Is there a gap in a four-state chain with the moves 02 ↔ 11 and 23 ↔ 32?

Each site of an infinite chain has the states |0⟩, |1⟩, |2⟩, |3⟩, and H = Σhᵢ, where hᵢ acts on 2 consecutive sites as P₁ + P₂ + P₃, with orthogonal projectors on
P₁: |02⟩ − 2|11⟩
P₂: 2|23⟩ − |32⟩
P₃: the span of |12⟩, |22⟩, |33⟩
Bound Δ, the infimum of the positive spectrum over all finite defects and domain walls between zero-energy states.

All bounds are rounded outwards (lower ones down, upper ones up). The percentage width comes from the printed bounds, as does the percentage after “at least”, which is rounded down.

The moves conserve the counts N(1) + 2N(2) and N(3). Up to period 3, the repeating patterns on which no term acts are 0, 01, 03, 13, 001, 003, 013 and 031.

Upper bounds. H maps a finite defect in such patterns only to other shapes and positions of it, and any positive level among these is at least Δ. A search of thousands of defects for low levels gave these examples:
- …000 2 000… and …000 11 000… form a closed class, which stays in place. On it 5H = [[1,−2], [−2,4]]. Here there is 1 zero mode, and the next level is 1.
- …000 123 000… and …000 132 000… form a closed class, which stays in place. On it 5H = [[9,−2], [−2,1]]. Here the lowest level is (5 − 2√5)/5 ≤ 0.1056.
- …000 2020202 000… belongs to a closed class of 34 shapes, which stays in place. Here there is 1 zero mode, and the next level is at most 0.08779.

On 3 sites, h₁+h₂ splits the strings on which it acts into connected classes:
002 011 (and 5 more with this spectrum): [[1,−2], [−2,4]]/5, eigenvalues 0, 1
012 (and 10 more with this spectrum): 1
021 102 111: [[1,0,−2], [0,1,−2], [−2,−2,8]]/5, eigenvalues 0, 1/5, 9/5
022 112: [[6,−2], [−2,9]]/5, eigenvalues 1, 2
023 032 113: [[5,−2,−2], [−2,1,0], [−2,0,4]]/5, eigenvalues 0, 3/5, 7/5
122 (and 2 more with this spectrum): 2
123 132: [[9,−2], [−2,1]]/5, characteristic polynomial 5x² − 10x + 1, eigenvalues (5 − 2√5)/5, (5 + 2√5)/5
223 232 322 (and 1 more with this spectrum): [[9,−2,0], [−2,5,−2], [0,−2,6]]/5, eigenvalues 3/5, 7/5, 2

Lower bounds. Let εₘ be the least nonzero level of m consecutive terms with open ends. Terms more than 1 apart commute, so their products are ≥ 0, and ‖h‖ ≤ 1. Squaring the block and adding its translates, as Knabe did, then gives Δ ≥ (mεₘ − 1)/(m − 1), which no length below makes positive. More flexibly, a semidefinite program makes Σᵢⱼhᵢhⱼ/(m − |i − j|) − γΣhᵢ/m + Y⊗1 − 1⊗Y ≥ 0 on the block, where Y acts on the excited states of m − 1 terms, within each class of strings that they connect. Over all translates Y cancels and only distant products are missing, so H² ≥ γH and Δ ≥ γ.
m | largest matrix | εₘ ≥ | in the class of | unknowns in Y | γ | seconds
2 | 3 | 0.1055 | 123 | 5 | fails (≈ −0.60) | 0.04
3 | 6 | 0.1055 | 0123 | 44 | fails (≈ −0.037) | 0.08
4 | 10 | 0.1055 | 00123 | 274 | 0.0576 | 2
5 | 20 | 0.1004 | 020213 | 1551 | 0.0596 | 8

What mattered at m = 5. Each version of that inequality is limited by a worst block state (uncertified), whose products at distance 0, 1, … add up to about the best γ, in units of its energy. With Y = 0 it has 12, 26, 26, 24, 12% of its energy on successive terms (averaged over degenerate states), whereas Y forces equal shares.
version | % of its energy in the leading parts of h | products by distance | γ
Y = 0 | P₂: 41, P₃: 39, P₁: 20 | 1.000, −1.118, ≈0, ≈0, ≈0 | none
no products beyond distance 1 | P₁: 100 | 1.000, −1.190 | none
full | P₁: 100 | 1.0000, −1.0666, 0.1263, ≈0, ≈0 | 0.0596

So 0.0596 ≤ Δ ≤ 0.08779, a width of 32% of the upper bound. The level ε₅ exceeds Δ by at least 14%.